Boundary terms in a cluster bound for the Hubbard model on a chain with four-rings and three sites per cell at n = 1

Spin-½ electrons move on an infinite one-dimensional lattice with sites A, B and C in each cell. Each cell's bonds, with the far end's cell offset in brackets, are of three types:
  α: A–B
  β: A–C, B–C(1)
  γ: A–A(1), B–B(1)
Coordination numbers are 4 for A and B, and 2 for C.

  H = −Σ_bonds t T_ij + Σ_sites (U/2) q_i²,

with T_ij = Σ_σ (c†_iσ c_jσ + h.c.) and q_i = n_i − 1. Here t = 1 and U = 2. There is n = 1 electron per site, and e is the ground-state energy per site.

Take the cluster A0 B0 C0 A1 C1, with sites numbered 1 to 5 in that order. Sites are named by position, so B1 is site B of cell 1. Which equalities between the means of equivalent operators raise its lower bound on e most, starting from equal weights?

Bounds are rounded outwards (lower ones down, upper ones up). Gaps and percentages come from the printed numbers.

Averaging a ground state over the lattice's symmetries keeps its energy and gives equivalent terms equal means. The equivalent sites are A ~ B. So if a cluster operator h has the same total coefficient, for each type of term, as one cell of H, then 3e = ⟨h⟩, which is at least the lowest level λ of h over all sectors of particle number and Sᶻ. Particle–hole symmetry makes a chemical potential unnecessary. A cluster's means refer to the lowest state of h, or to a mixture if there are several. The cluster has the bonds α 12, β 13 25 45, γ 14. Equal weights give
  h = −T_12 − (2/3)(T_13 + T_25 + T_45) − 2 T_14 + (2/3)(q_1² + q_2² + q_4²) + 0.5(q_3² + q_5²),
and e ≥ −1.5235. The largest sector has 100 states. Some of the means that should agree are (uncertified)
  q_1² 0.430, q_2² 0.257, q_4² 0.401;
  q_3² 0.136, q_5² 0.257;
  T_13 0.719, T_25 1.525, T_45 0.123.

Upper bounds come from trial states. Uncorrelated sites, filled at random so as to minimize just the on-site terms, have energy 0. A Hartree–Fock state in a doubled cell (local spins up to 0.24, hardly any net spin) gives e ≤ −0.9682. Matrix-product states of bond dimension 16, 40 and 100 give e ≤ −0.9650, −1.0079 and −1.0169. A gap is the distance from a lower bound to −1.0169, relative to the energy 1.0169 gained over the uncorrelated sites.

If operators F and G are equivalent in the lattice, a multiple of F − G may be added to h, and the best one forces ⟨F⟩ = ⟨G⟩. We write S_i for the spin at i, X_ij = Σ_σ (c†_iσ c_jσ + h.c.)(n_i,−σ − ½), Y_ij = Σ_σ (c†_iσ c_jσ + h.c.)(n_i,−σ − n_j,−σ)² and S_ij = ½ c†_i σ c_j + h.c. (σ being the Pauli matrices). For the five types of operator whose means disagree most, among simple ones on up to three orbitals, imposing just the most violated relation gives
  T_25 − T_45, with mean 1.402: e ≥ −1.4908;
  Y_25 − Y_45, with mean 1.367: e ≥ −1.4869;
  q_4² T_25 − q_2² T_45, with mean 0.684: e ≥ −1.4610;
  q_1² T_25 − q_2² T_13, with mean 0.459: e ≥ −1.4769;
  S_4·S_5 − S_2·S_5, with mean 0.418: e ≥ −1.4916.
Each step below makes such trials and keeps the best, reoptimizing all coefficients. An arrow is a translation, and ~ another symmetry.
step | F | G | their sites | ⟨F⟩, ⟨G⟩ before | both after | lower bound | its rise as a share of the starting gap
1 | q_4² T_25 | q_2² T_45 | A1 B0 C1 ~ B0 A1 C1 | 0.603, −0.081 | 0.095 | −1.4610 | 12%
2 | q_1² | q_2² | A0 ~ B0 | 0.435, 0.167 | 0.408 | −1.4400 | 4.1%
3 | T_13 | T_45 | A0 C0 → A1 C1 | 0.959, 0.671 | 0.743 | −1.4249 | 3.0%
4 | q_5² | q_3² | C1 → C0 | 0.239, 0.114 | 0.200 | −1.4077 | 3.4%
5 | S_4·S_5 | S_1·S_3 | A1 C1 → A0 C0 | −0.094, −0.161 | −0.131 | −1.4060 | 0.3%
6 | S_4·S_5 | S_2·S_5 | A1 C1 ~ B0 C1 | −0.131, −0.261 | −0.153 | −1.4013 | 0.9%
7 | S_2·S_15 | S_1·S_23 | B0 A0 C1 ~ A0 B0 C0 | 0.019, −0.103 | −0.032 | −1.3988 | 0.5%
8 | X_24 | X_42 | B0 A1 ~ A1 B0 | 0.102, 0.040 | 0.056 | −1.3957 | 0.6%
9 | X_15 | X_23 | A0 C1 ~ B0 C0 | 0.062, −0.127 | 0.062 | −1.3954 | 0.1%
10 | S_3·S_15 | S_5·S_23 | C0 A0 C1 ~ C1 B0 C0 | 0.351, 0.311 | 0.345 | −1.3952 | 0.04%
11 | S_1·S_5 | S_2·S_3 | A0 C1 ~ B0 C0 | 0.066, 0.009 | 0.067 | −1.3950 | 0.04%

At step 4 the largest mismatch, 0.286 between S_3·S_15 and S_5·S_23, would have gained 0.0090, against 0.0172 for the one kept. Steps 1, 5, 6, 7, 8, 9, 10 and 11 bring in operators that h did not contain. Rounded to three decimals, the final certificate adds to h
  0.021(q_4² T_25 − q_2² T_45) + 0.468(q_1² − q_2²) + 0.38(T_13 − T_45) + 0.488(q_5² − q_3²) + 0.357(S_4·S_5 − S_1·S_3) + 0.319(S_4·S_5 − S_2·S_5) + 0.071(S_2·S_15 − S_1·S_23) + 0.298(X_24 − X_42) + 0.014(X_15 − X_23) + 0.029(S_3·S_15 − S_5·S_23) + 0.012(S_1·S_5 − S_2·S_3).
With 0, 1, 2, … electrons the lowest levels are about 3.00, −0.43, −3.47, −4.163, −4.185, −4.185, −4.185, −4.163, −3.47, −0.43, 3.00. The proved minimum gives e ≥ −4.1854/3 ≥ −1.3952. A separate certificate, not shown, has less rounded coefficients, and its own minimum over all particle numbers gives −1.3950.

Optimizing the weights of H's terms imposes 5 relations and gives −1.4079. Whole families, with P_ij = c†_i↑ c†_i↓ c_j↓ c_j↑ + h.c. and R_kij = c†_k↑ c†_k↓ (c_i↓ c_j↑ + c_j↓ c_i↑) + h.c., add to that:
family | more relations | lower bound | share of that gap closed
+ S_i·S_j | 3 | −1.4010 | 1.8%
+ q_k² S_i·S_j | 7 | −1.4014 | 1.7%
+ X_ij | 3 | −1.4046 | 0.8%
+ P_ij | 3 | −1.4058 | 0.5%
+ q_i q_j | 3 | −1.4063 | 0.4%
+ q_k² T_ij | 5 | −1.4064 | 0.4%
+ q_i² q_j² | 3 | −1.4064 | 0.4%
+ the families on up to two orbitals together | 17 | −1.3937 | 3.6%
+ the families on up to three orbitals together | 35 | −1.3932 | 3.8%
The single families' largest mismatches at the optimized weights are S_4·S_5 −0.089 against S_1·S_3 −0.161; q_3² S_2·S_5 −0.024 against q_5² S_1·S_3 −0.061; X_15 0.059 against X_23 −0.105; P_15 −0.038 against P_23 −0.089; q_1 q_5 −0.038 against q_2 q_3 −0.089; q_2² T_35 −0.304 against q_1² T_35 −0.367; q_2² q_3² 0.122 against q_1² q_5² 0.076.
The families R_kij, q_k T_ij, S_k·S_ij and Y_ij, with eight relations in all, gain next to nothing alone and have no row. The last row took 0.7 s from a warm start, and the eleven chosen relations reach 99% of its gain over their starting point.

The gap 0.3763 of the best bound splits among the terms of H by the difference of their uncertified means:
term | coefficient per site | mean in the bound | in the best trial state | part of the gap
q_i² on A and B | 2/3 | 0.406 | 0.373 | −0.022
q_i² on C | 1/3 | 0.201 | 0.330 | 0.043
T_ij on α bonds | −1/3 | 0.642 | 0.270 | 0.124
T_ij on β bonds | −2/3 | 0.697 | 1.036 | −0.226
T_ij on γ bonds | −2/3 | 1.578 | 0.893 | 0.457

Result: −1.3932 ≤ e ≤ −1.0169, a gap of 37%. The lower bound comes from adding the families on up to three orbitals together, by a separate certificate that is not shown. The best mean-field energy found, −0.9682, is too high by 0.0487 to 0.4250.